Rydberg blockade on a 13-site patch of the maple-leaf lattice, at detuning Δ = 2

13 atoms sit on a triangular grid of spacing 1 (dots are empty):
   1   .   2
 3   4   5   6
   7   .   .
 8   9  10  11
  12   .  13
A radius of 1.9 blockades 30 pairs. No such pair may be doubly excited. In units of half the Rabi frequency, H = −Σ σˣᵢ − Δk on the allowed configurations, where k counts excited atoms and Δ = 2. Bound the lowest energy E₀.

Bounds, including those on Hψ/ψ, ⟨k⟩ and the cliques' levels, are rounded outwards (lower ones down, upper ones up). Widths come from the printed bounds.

Keeping the blockade only inside the cliques {1,3,4}, {2,5,6}, {7,8,9,12}, {10,11,13} enlarges the space, which can only lower the energy. Each clique is then a superatom whose drive grows as √size, with lowest level −(2 + √(4 + 4×4))/2 > −3.237 and −(2 + √(4 + 4×3))/2 = −3, so E₀ ≥ −3.237 − 3×3 = −12.237.

Off-diagonal elements are ≤ 0, so E₀ ≥ min Hψ/ψ for any ψ > 0 (Barta). The N(k) configurations with k excitations leave at most F(k) atoms free to be excited. Take ψ = 0.94ᵏ. Then Hψ/ψ (last column) is lowest for an excited set that leaves the most free:
k | N | such a set | its free atoms | F | −k/0.94 − 2k − 0.94F ≥
0 | 1 | {} | {1…13} | 13 | −12.22
1 | 13 | {2} | {1,3,7…13} | 9 | −11.53
2 | 48 | {1,2} | {8…13} | 6 | −11.77
3 | 59 | {1,2,8} | {10,11,13} | 3 | −12.02
4 | 19 | {1,2,8,10} | {} | 0 | −12.26
So this ψ gives E₀ ≥ −12.26. From above, ψ = 1.3ᵏ weights the rows by N×1.69ᵏ ≈ 1, 22.0, 137, 285, 155. The unrounded weights give ⟨k⟩ ≥ 2.951, so E₀ ≤ −(2 + 2/1.3)⟨k⟩ ≤ −10.44.

Now let ψ be any function of k. Barta gives E₀ ≥ −12.01 if every ratio r(k) = ψ(k+1)/ψ(k) has F(k)r(k) ≤ 12.01 − 2k − k/r(k−1). Rounding each down:
  r(0) = 12.01/13 → 0.923
  r(1) = (12.01 − 2 − 1/0.923)/9 → 0.991
  r(2) = (12.01 − 4 − 2/0.991)/6 → 0.998
  r(3) = (12.01 − 6 − 3/0.998)/3 → 1.001
and finally 12.01 − 8 − 4/1.001 ≈ 0.014 ≥ 0. This is a tridiagonal eigenproblem with squared off-diagonals (k+1)F(k) = 13, 18, 18, 12. Rayleigh's upper bound replaces F(k) by its mean (k+1)N(k+1)/N(k), giving 13, 2²×48/13 ≈ 14.8, 3²×59/48 ≈ 11.1, 4²×19/59 ≈ 5.15.

Or each excited atom brings its own factor:
atoms | neighbours | factor | true occupation ≈
2, 13 | 2: {4,5,6} | 0.99 | 0.45
6, 11 | 6: {2,5,11} | 0.99 | 0.25
1, 12 | 1: {3,4,5,7} | 0.98 | 0.44
3, 8 | 3: {1,4,7,8} | 0.98 | 0.25
4, 9 | 4: {1,2,3,5,7,9} | 0.98 | 0.07
5, 10 | 5: {1,2,4,6,7,10} | 0.98 | 0.07
7 | 7: {1,3,4,5,8,9,10,12} | 0.25 | 0.004
Of the 140 configurations, none is worse than the first of these three:
  {4,6,8,10} excited, none free: −8 − 3/0.98 − 1/0.99 ≥ −12.072
  {1,6,8,10} excited, none free: −8 − 3/0.98 − 1/0.99 ≥ −12.072
  {1,2,8,10} excited, none free: −8 − 3/0.98 − 1/0.99 ≥ −12.072
So E₀ ≥ −12.072, against −12.26 with one factor.

Barta's and Rayleigh's bounds, each optimized separately, with parameters counted after symmetry and widths relative to the 2.9233 that driving provably gains below −8:
  ψ(k), from the two tridiagonal eigenvalues (4 parameters): [−12.0040, −10.5149], 51%
  a factor per excited atom (7 parameters): [−12.0627, −10.7996], 43%
  × a function of k (10 parameters): [−11.9230, −10.8138], 38%
  × a factor per free atom (17 parameters): [−11.1627, −10.9095], 8.7%
  × pair factors at distance 2 in the blockade graph (31 parameters): [−11.0458, −10.9156], 4.5%
  eigenvector (all 140 configurations): [−10.9234, −10.9233]

Elsewhere ψ(k) gives [−2.71, −2.56] at Δ = −4, [−6.97, −6.00] at Δ = 0 and [−80.60, −80.25] at Δ = 20. For large Δ the ends approach −4Δ − 12/Δ and −4Δ − 5.15/Δ.